Gap of a valence-bond solid of spin 2

An infinite chain of sites A of spin 2 has H = Σhᵢ, with h = P(3) + P(4) on each bond, where P(J) projects two neighbours on total spin J. Bound the bulk gap Δ.

All bounds are rounded outwards (lower ones down, upper ones up). The percentage width comes from the printed bounds, as do the percentages after “at least”, which are rounded down.

The ground state Ω has n = 2 spin-½ singlets on AA, which caps J at 2, and is unique by the AKLT argument. With x = Sᵢ·Sᵢ₊₁:
AA: J = 0, 1, 2, 3, 4 has x = −6, −5, −3, 0, 4, so h = −(x + 6)(x + 5)(x + 3)(3x − 14)/1260

Upper bounds. The single mode ΣuᵢSᵢᶻΩ is orthogonal to Ω. Sᵢᶻ raises a bond's total spin J by at most 1, so the bond costs K|uᵢ − uᵢ₊₁|², with K the product of the top J's probability, the mean squared matrix element and the first penalty. Correlations are ⟨SᵢᶻSⱼᶻ⟩ = (Sᵢ+1)(Sⱼ+1)/3 times −n/(n+2) for each bond between.
bond | J: probability | squared element | K | −n/(n+2)
AA | 0: 1/5, 1: 9/20, 2: 7/20 | 2 → 3: 4/5 | 7/25 | −1/2
For uᵢ = (−1)ⁱ a cell has energy 28/25 and squared norm 8, so Δ ≤ 7/50. Optimizing a plane wave that alters Ω's matrix-product tensors on 1, 2, 3, 4 sites (6, 28, 122, 552 parameters, 5 s) gives Δ ≤ 7/50, 0.110, 0.107, 0.106 at a phase per cell of π. On 3 sites, waves with Sᶻ = 0, 1, 2 give 0.107, 0.107, 0.265.

On three sites the penalized spins of the two bonds overlap by 6j symbols. The lowest sectors of h₁ + h₂ with several states in which both bonds can be penalized:
sites | total spin | bond spins | overlaps | least nonzero level
AAA | 1 | 3 × 3 | [[1/5]] | 4/5
AAA | 2 | 3,4 × 3,4 | [[1/2,3√7/70], [3√7/70,1/70]] | (175E² − 260E + 84)(175E² − 440E + 264) = 0, E = (26 − 2√22)/35
AAA | 3 | 3,4 × 3,4 | [[7/10,√21/14], [√21/14,1/14]] | (35E² − 43E + 6)(35E² − 97E + 60) = 0, E = (43 − √1009)/70
AAA | 4 | 3,4 × 3,4 | [[1/2,√77/14], [√77/14,3/14]] | 5/7
AAA | 5 | 3,4 × 3,4 | [[−1/2,√3/2], [√3/2,1/2]] | 2
Over all sectors, listed or not, the nonzero levels are at least 0.1605 on AAA. As H² ≥ Σ(hᵢ + hᵢ₊₁)² − Σhᵢ², and h² is at most its largest weight times h, H² ≥ γH holds with γ = 0.1605 + 0.1605 − 1, which is not positive.

Lower bounds. Let εₘ be the least nonzero level of m consecutive terms with open ends. Terms more than 1 apart commute, so their products are ≥ 0, and ‖h‖ ≤ 1. Squaring the block and adding its translates, as Knabe did, then gives Δ ≥ (mεₘ − 1)/(m − 1), which no length below makes positive. More flexibly, a semidefinite program makes Σᵢⱼhᵢhⱼ/(m − |i − j|) − γΣhᵢ/m + Y⊗1 − 1⊗Y ≥ 0 on the block, where Y acts on the excited states of m − 1 terms, within each total spin. Over all translates Y cancels and only distant products are missing, so H² ≥ γH and Δ ≥ γ.
m | largest matrix | εₘ ≥ | its total spin | unknowns in Y | γ | seconds
2 | 5 | 0.1605 | 3 | 2 | fails (≈ −0.68) | 0.03
3 | 17 | 0.1495 | 2 | 33 | fails (≈ −0.020) | 0.09
4 | 70 | 0.1339 | 3 | 552 | 0.0954 | 0.7
5 | 295 | 0.1344 | 2 | – | not run | 0.3

What mattered at m = 4. Each version of that inequality is limited by a worst block state (uncertified), whose products at distance 0, 1, … add up to about the best γ, in units of its energy. With Y = 0 it has 17, 33, 33, 17% of its energy on successive terms, whereas Y forces equal shares.
version | % of its energy in the leading parts of h | products by distance | γ
Y = 0 | P(3): 92, P(4): 8 | 1.000, −1.244, 0.151, 0.003 | none
no products beyond distance 1 | P(3): 86, P(4): 14 | 1.000, −1.217 | none
full | P(3): 93, P(4): 7 | 1.0000, −1.0629, 0.1532, 0.0050 | 0.0954

So 0.0954 ≤ Δ ≤ 0.106, a width of 10% of the upper bound. The bound from the best explicit u above is too high by at least 32%. The level ε₅ exceeds Δ by at least 26%.